The transverse-field Ising model on a pair of 7-rings joined by one bond, at Γ = 4

With Pauli matrices on 14 sites, H = C − Γ Σ Xᵢ and C = Σ J ZᵢZⱼ over 15 bonds:
J = 2 on 1–2, 1–7, 8–9, 8–14
J = 1 on 4–5, 11–12
J = −1 on 1–8, 2–3, 3–4, 5–6, 6–7, 9–10, 10–11, 12–13, 13–14
Bound the lowest energy E₀.

Bounds are rounded outwards (lower ones down, upper ones up), and the values g(b) are rounded down before they are summed. Errors come from the printed bounds.

C is least, −15, in 50 configurations, such as {1,8} down, which frustrates 4–5, 11–12. So −15 − 14×4 = −71 ≤ E₀ ≤ −56, the energy with every X = 1. Give each site half of its bonds' energy, of size at most ½Σ|J|. Xᵢ anticommutes with that, so E₀ ≥ −8×√(4² + 1²) − 4×√(4² + 1.5²) − 2×√(4² + 2.5²) ≥ −59.507.

No off-diagonal element is positive, so E₀ ≥ min Hψ/ψ over configurations, for any ψ > 0 (Barta). Take ψ = r^(C/2) with r = 0.887. If flipping site i raises C by 2bᵢ, then Hψ/ψ = Σ g(bᵢ) with g(b) = −b/2 − 4×0.887ᵇ, which is at least −4.697 at b = 5, −4.292 at 3, −4.148 at 2, −4.048 at 1, −4 at 0, −4.01 at −1, −4.085 at −2, −4.232 at −3, −4.786 at −5. The worst configuration at each value of C:
C | configurations | down spins of the worst | Hψ/ψ
−15 | 50 | {1,8} | 2g(5) + 4g(3) + 4g(2) + 4g(0) ≥ −59.154
−13 | 90 | {1,2,3,4,8} | g(5) + 3g(3) + 6g(2) + g(1) + 2g(0) + g(−1) ≥ −58.519
−11 | 248 | {1,4,5,8} | 2g(5) + 4g(3) + 2g(2) + 4g(0) + 2g(−2) ≥ −59.028
−9 | 688 | {1,2,4,8} | g(5) + 3g(3) + 4g(2) + g(1) + 3g(0) + g(−2) + g(−3) ≥ −58.53
−7 | 960 | {1,4,5,8,11,12} | 2g(5) + 4g(3) + 4g(0) + 4g(−2) ≥ −58.902
−5 | 1528 | {3,4,8} | 3g(3) + 5g(2) + 3g(0) + g(−1) + g(−3) + g(−5) ≥ −58.644
−3 | 2368 | {1,3,6,8,11,12} | 2g(5) + 2g(3) + 2g(1) + 2g(0) + 6g(−2) ≥ −58.584
−1 | 2280 | {3,4,6,8} | 3g(3) + 3g(2) + 4g(0) + g(−2) + 2g(−3) + g(−5) ≥ −58.655
1 | 2252 | {1,2,4,5,7,8} | g(5) + 2g(3) + 2g(2) + 2g(0) + 4g(−2) + 3g(−3) ≥ −58.613
3 | 2340 | {1,2,3,4,7,10,11} | 6g(2) + 2g(0) + 2g(−1) + 2g(−3) + 2g(−5) ≥ −58.944
5 | 1528 | {1,2,4,5,7,9,10,11} | g(3) + 4g(2) + 2g(−1) + 4g(−2) + 2g(−3) + g(−5) ≥ −58.494
7 | 960 | {1,2,4,7,10,11} | 4g(2) + 3g(0) + g(−1) + g(−2) + 3g(−3) + 2g(−5) ≥ −58.955
9 | 704 | {3,6,8,9,11} | g(3) + 2g(2) + g(0) + g(−1) + 5g(−2) + 3g(−3) + g(−5) ≥ −58.505
11 | 264 | {1,2,4,5,7,10,11} | 3g(2) + g(0) + g(−1) + 4g(−2) + 3g(−3) + 2g(−5) ≥ −59.062
13 | 80 | {3,6,8,9,11,12} | g(3) + g(0) + g(−1) + 7g(−2) + 3g(−3) + g(−5) ≥ −58.379
15 | 40 | {1,2,4,7,10,13} | g(2) + 2g(0) + 5g(−2) + 4g(−3) + 2g(−5) ≥ −59.073
17 | 2 | {3,6,10,13} | 8g(−2) + 6g(−3) ≥ −58.072
19 | 2 | {1,2,4,5,7,10,13} | 8g(−2) + 4g(−3) + 2g(−5) ≥ −59.18
So Barta's bound is E₀ ≥ −59.18.

The eigenvector certifies −57.70439 ≤ E₀ ≤ −57.70438. It has mean X ≈ 0.97, and weight ≈ 0.019 on the 50 minima of C. Optimized Barta and Rayleigh bounds, with sizes counted after symmetry, and errors from that upper end relative to the 1.70438 that it gains below −56:
  log ψ ∝ C (1 parameter): −59.153 (85%) and −57.686 (1.1%)
  a weight per bond (5 parameters): −59.067 (80%) and −57.686 (1.1%)
  + ZᵢZⱼ at distance 2 (10 parameters, 0.2 s): −57.955 (15%) and −57.70376 (0.036%)
  + all ZᵢZⱼ (22 parameters, 0.3 s): −57.778 (4.3%) and −57.70430 (<0.01%)
  + any function of each bᵢ (23 parameters, 0.5 s): −57.739 (2.0%) and −57.70437 (<0.01%)
Minimizing ⟨H⟩ subject only to ⟨O†O⟩ ≥ 0 needs no enumeration. It gives −57.743 (2.3%; 70 moments) with O spanned by 1 and single Paulis, −57.743 (2.3%; 128 moments) with bond ZZ too and −57.70478 (0.023%; 664 moments, 0.6 s) with all bond strings.

The two simple lower bounds at other fields, each retuned, with wC shared out among the sites and the rest bounded by C's minimum:
Γ | w | anticommutation ≥ | r | Barta ≥ | E₀ ≤
0.25 | 0.25 | −17.23 | 0.515 | −16.42 | −16.02
1 | 0.95 | −23.91 | 0.699 | −22.66 | −20.96
3 | 1 | −46.53 | 0.8555 | −46.06 | −44.28
10 | 1 | −141.47 | 0.9517 | −141.35 | −140.67